Boundary terms in a cluster bound for the extended Hubbard model on the zigzag ladder at n = 1

Spin-½ electrons move on an infinite one-dimensional lattice. The bonds are of two types:
  α (first neighbours): j–(j+1)
  β (second neighbours): j–(j+2)
Each site has four bonds.

  H = Σ_bonds [−t T_ij + V q_i q_j] + Σ_sites (U/2) q_i²,

with T_ij = Σ_σ (c†_iσ c_jσ + h.c.) and q_i = n_i − 1. Here t = 1, V = −0.5 and U = 4. There is n = 1 electron per site, and e is the ground-state energy per site.

Take 5 consecutive sites, numbered 1 to 5. Which equalities between the means of equivalent operators raise its lower bound on e most, starting from equal weights?

Bounds are rounded outwards (lower ones down, upper ones up). Gaps and percentages come from the printed numbers.

Averaging a ground state over the lattice's symmetries keeps its energy and gives equivalent terms equal means. So if a cluster operator h has the same total coefficient, for each type of term, as one cell of H − μ Σ q_i, then e = ⟨h⟩, which is at least the lowest level λ of h over all sectors of particle number and Sᶻ. Each bound has its own best μ, and a cluster's means refer to a mixture of the lowest states of h with the right density. The cluster has the bonds α 12 23 34 45, β 13 24 35. Equal weights give
  h = −0.25(T_12 + T_23 + T_34 + T_45) − (1/3)(T_13 + T_24 + T_35) + 0.4(q_1² + q_2² + q_3² + q_4² + q_5²) − 0.125(q_1 q_2 + q_2 q_3 + q_3 q_4 + q_4 q_5) − (1/6)(q_1 q_3 + q_2 q_4 + q_3 q_5) − μ[0.2(q_1 + q_2 + q_3 + q_4 + q_5)],
and e ≥ −1.0147 at μ ≈ 0.07. The largest sector has 100 states. Some of the means that should agree are (uncertified)
  q_1² 0.291, q_2² 0.266, q_3² 0.316;
  T_12 1.031, T_23 0.457;
  q_1 q_2 −0.095, q_2 q_3 −0.051;
  T_13 1.016, T_24 0.750;
  q_1 q_3 −0.107, q_2 q_4 −0.071;
  q_1 0.041, q_2 −0.023, q_3 −0.037.

Upper bounds come from trial states. Uncorrelated sites, filled at random so as to minimize just the on-site terms, have energy 0. A Hartree–Fock state in a quadrupled cell (local spins up to 0.35, hardly any net spin) gives e ≤ −0.6134. Matrix-product states of bond dimension 16, 40 and 100 give e ≤ −0.6997, −0.7309 and −0.7431. A gap is the distance from a lower bound to −0.7431, relative to the energy 0.7431 gained over the uncorrelated sites.

If operators F and G are equivalent in the lattice, a multiple of F − G may be added to h, and the best one forces ⟨F⟩ = ⟨G⟩. Below, operators are averaged over the permutations generated by (1 5)(2 4). We write S_i for the spin at i, X_ij = Σ_σ (c†_iσ c_jσ + h.c.)(n_i,−σ − ½), Y_ij = Σ_σ (c†_iσ c_jσ + h.c.)(n_i,−σ − n_j,−σ)², S_ij = ½ c†_i σ c_j + h.c. (σ being the Pauli matrices) and R_kij = c†_k↑ c†_k↓ (c_i↓ c_j↑ + c_j↓ c_i↑) + h.c. For the five types of operator whose means disagree most, among simple ones on up to three orbitals, imposing just the most violated relation gives
  T_12 − T_23, with mean 0.574: e ≥ −0.9802;
  Y_12 − Y_23, with mean 0.513: e ≥ −0.9764;
  Y_13 − Y_24, with mean 0.301: e ≥ −1.0052;
  S_2·S_3 − S_1·S_2, with mean 0.266: e ≥ −0.9755;
  T_13 − T_24, with mean 0.266: e ≥ −1.0081.
Each step below makes such trials and keeps the best, reoptimizing all coefficients.
step | F | G | ⟨F⟩, ⟨G⟩ before | both after | lower bound | its rise as a share of the starting gap
1 | S_2·S_3 | S_1·S_2 | 0.029, −0.237 | −0.014 | −0.9755 | 14%
2 | q_3² | q_1² | 0.293, 0.210 | 0.314 | −0.9643 | 4.1%
3 | T_12 | T_23 | 0.714, 0.547 | 0.502 | −0.9562 | 3.0%
4 | X_13 | X_31 | 0.047, −0.052 | −0.002 | −0.9522 | 1.5%
5 | S_1·S_23 | S_3·S_12 | −0.071, −0.137 | −0.131 | −0.9477 | 1.7%
6 | q_1 T_24 | q_2 T_35 | 0.089, 0.028 | 0.054 | −0.9463 | 0.5%
7 | q_3² T_24 | q_2² T_13 | 0.330, 0.283 | 0.316 | −0.9445 | 0.7%
8 | q_1 | q_3 | 0.012, −0.019 | 0.003 | −0.9434 | 0.4%
9 | R_124 | R_235 | −0.051, −0.090 | −0.072 | −0.9421 | 0.5%

At step 2 the largest mismatch, 0.259 between Y_24 and Y_13, would have gained 0.0033, against 0.0112 for the one kept. Steps 1, 4, 5, 6, 7 and 9 bring in operators that h did not contain. Rounded to three decimals, the final certificate, at μ = 0.117, adds to h
  0.045(S_2·S_3 − S_1·S_2) + 0.386(q_3² − q_1²) + 0.185(T_12 − T_23) − 0.021(X_13 − X_31) + 0.207(S_1·S_23 − S_3·S_12) + 0.033(q_1 T_24 − q_2 T_35) + 0.069(q_3² T_24 − q_2² T_13) + 0.119(q_1 − q_3) + 0.063(R_124 − R_235).
With 0, 1, 2, … electrons the lowest levels are about 1.12, 0.11, −0.73, −0.84, −0.942, −0.942, −0.942, −0.56, −0.15, 0.24, 0.88. The proved minimum gives e ≥ −0.9422. A separate certificate, not shown, has less rounded coefficients, and its own minimum over all particle numbers gives −0.9421.

Optimizing the weights of H's terms imposes 8 relations and gives −0.9504. Whole families, with P_ij = c†_i↑ c†_i↓ c_j↓ c_j↑ + h.c., add to that:
family | more relations | lower bound | share of that gap closed
+ S_k·S_ij | 6 | −0.9360 | 6.9%
+ X_ij | 6 | −0.9449 | 2.7%
+ q_k S_i·S_j | 6 | −0.9461 | 2.1%
+ q_k² S_i·S_j | 6 | −0.9470 | 1.6%
+ q_k T_ij | 6 | −0.9471 | 1.6%
+ S_i·S_j | 2 | −0.9472 | 1.5%
+ Y_ij | 2 | −0.9474 | 1.4%
+ q_k² T_ij | 6 | −0.9475 | 1.4%
+ q_i q_j² | 6 | −0.9484 | 1.0%
+ q_i² q_j² | 2 | −0.9485 | 0.9%
+ R_kij | 6 | −0.9498 | 0.3%
+ P_ij | 2 | −0.9502 | 0.1%
+ q_k q_i q_j | 2 | −0.9502 | 0.1%
+ the families on up to two orbitals together | 20 | −0.9416 | 4.2%
+ the families on up to three orbitals together | 58 | −0.9277 | 11%
The first eight families' largest mismatches at the optimized weights are S_2·S_14 −0.061 against S_3·S_14 −0.149; X_21 0.035 against X_12 −0.022; q_2 S_4·S_5 −0.0003 against q_1 S_3·S_4 −0.025; q_2² S_3·S_4 −0.017 against q_3² S_1·S_2 −0.032; q_1 T_34 0.124 against q_2 T_45 0.086; S_2·S_3 −0.037 against S_1·S_2 −0.090; Y_24 0.815 against Y_13 0.758; q_1² T_23 0.176 against q_3² T_12 0.147.
The last row took 4 s from a warm start, and the nine chosen relations reach 83% of its gain over their starting point.

The gap 0.1846 of the best bound splits among the terms of H by the difference of their uncertified means:
term | coefficient per site | mean in the bound | in the best trial state | part of the gap
q_i² | 2 | 0.3056 | 0.2825 | −0.046
T_ij on α bonds | −1 | 0.5632 | 0.5376 | 0.026
q_i q_j on α bonds | −0.5 | −0.0409 | −0.0288 | −0.006
T_ij on β bonds | −1 | 1.0416 | 0.8107 | 0.231
q_i q_j on β bonds | −0.5 | −0.0909 | −0.0516 | −0.020

Result: −0.9277 ≤ e ≤ −0.7431, a gap of 25%. The lower bound comes from adding the families on up to three orbitals together, by a separate certificate that is not shown. The best mean-field energy found, −0.6134, is too high by 0.1297 to 0.3143.